Two unequal rooms joined by one door

The hard box 0 < x < 8, 0 < y < 4 has a thin hard wall at x = 6, open for 0 < y < 1. Bound the lowest levels of the continuum −∇².

Bounds, including those on the lowest level's shift, are rounded outwards (lower ones down, upper ones up). Gaps, percentages and the shift come from the printed numbers.

Without the wall, the first levels are 5π²/64 = 0.7711 and π²/8 = 1.234. With the door shut, the first is 13π²/144 = 0.89100595. At energy E, the mode sin qy with q = mπ/4 has κ = √(q² − E), and with unit value at the wall and zero at both ends, its slope drops there by D = κ(coth 6κ + coth 2κ).

Weinstein's method lowers the levels by relaxing ψ = 0 on the wall to the single condition ∫gψ dy = 0. Take g = 2 on (1, 1.25) and 1 on (1.25, 4), so that G = ∫g sin qy dy = [2 cos(q) − cos(5q/4) − cos(4q)]/q. At E = 0.887:

m | κ | D | G | G²/D ≤
1 | 0.519759i | −22.25 | 2.3665 | −0.2516
2 | 1.257 | 2.531 | −0.393 | 0.0611
3 | 2.1598 | 4.320 | 0.240 | 0.0134
4 | 2.997 | 5.994 | −0.7299 | 0.0889
5 | 3.8124 | 7.625 | −0.155 | 0.0032
6 | 4.6173 | 9.235 | −0.408 | 0.0181
7 | 5.417 | 10.83 | 0.288 | 0.0077
8 | 6.212 | 12.42 | 0.159 | 0.0021
9 | 7.006 | 14.01 | 0.459 | 0.0151
10 | 7.797 | 15.59 | −0.010 | 0.0001

The later terms add at most 0.0214, for a total of at most −0.0205. A negative total means that the constraint removes the one level below E, so λ₁ ≥ 0.887. From above, let ψ solve −∇²ψ = Eψ in each room. Across the door it is piecewise linear, with 0 at the ends and 1 at 0.5. Its transform is F = [4 sin(q/2) − 2 sin(q)]/q². At E = 0.891:

m | κ | D | F | F²D ≤
1 | 0.523593091i | −15351 | 0.1889 | −547.7
2 | 1.2555 | 2.528 | 0.336 | 0.3
3 | 2.15885 | 4.318 | 0.411 | 0.8
4 | 2.9964 | 5.993 | 0.405 | 1.0
5 | 3.812 | 7.624 | 0.331 | 0.9
6 | 4.617 | 9.234 | 0.217 | 0.5
7 | 5.416 | 10.83 | 0.097 | 0.2
9 | 7.005 | 14.01 | −0.059 | 0.1
10 | 7.797 | 15.59 | −0.078 | 0.1
11 | 8.588 | 17.18 | −0.068 | 0.1

The modes that the table skips have F = 0. The later terms add at most 0.2, for a total of at most −543.5. This has the sign of ∫|∇ψ|² − Eψ², so λ₁ ≤ 0.891. With several functions of each kind the sums become matrices, whose negative eigenvalues count the levels. The first row below starts afresh, with a constant g on each piece of wall and a single hat function in each door, and later rows subdivide these, most finely near the wall's tips.

functions g, ψ | λ₁ | λ₂ | λ₃ | λ₄ | λ₁'s gap/shift | time
1, 1 | 0.8861 to 0.8902 | 1.687 to 1.710 | 2.54 to 2.74 | 2.83 to 3.05 | 305% | 60 ms
4, 2 | 0.88895 to 0.88986 | 1.704 to 1.709 | 2.733 to 2.737 | 2.998 to 3.034 | 68% | 0.1 s
8, 5 | 0.88955 to 0.88971 | 1.707 to 1.708 | 2.735 to 2.737 | 3.019 to 3.026 | 12% | 0.1 s
16, 12 | 0.889647 to 0.889662 | 1.707 to 1.708 | 2.735 to 2.736 | 3.023 to 3.024 | 1.1% | 0.2 s

The shift of λ₁ from the shut room is 0.001343 to 0.001359, and the table divides by the first. That is 1.1% of what removing the wall would give, with 25% of it open.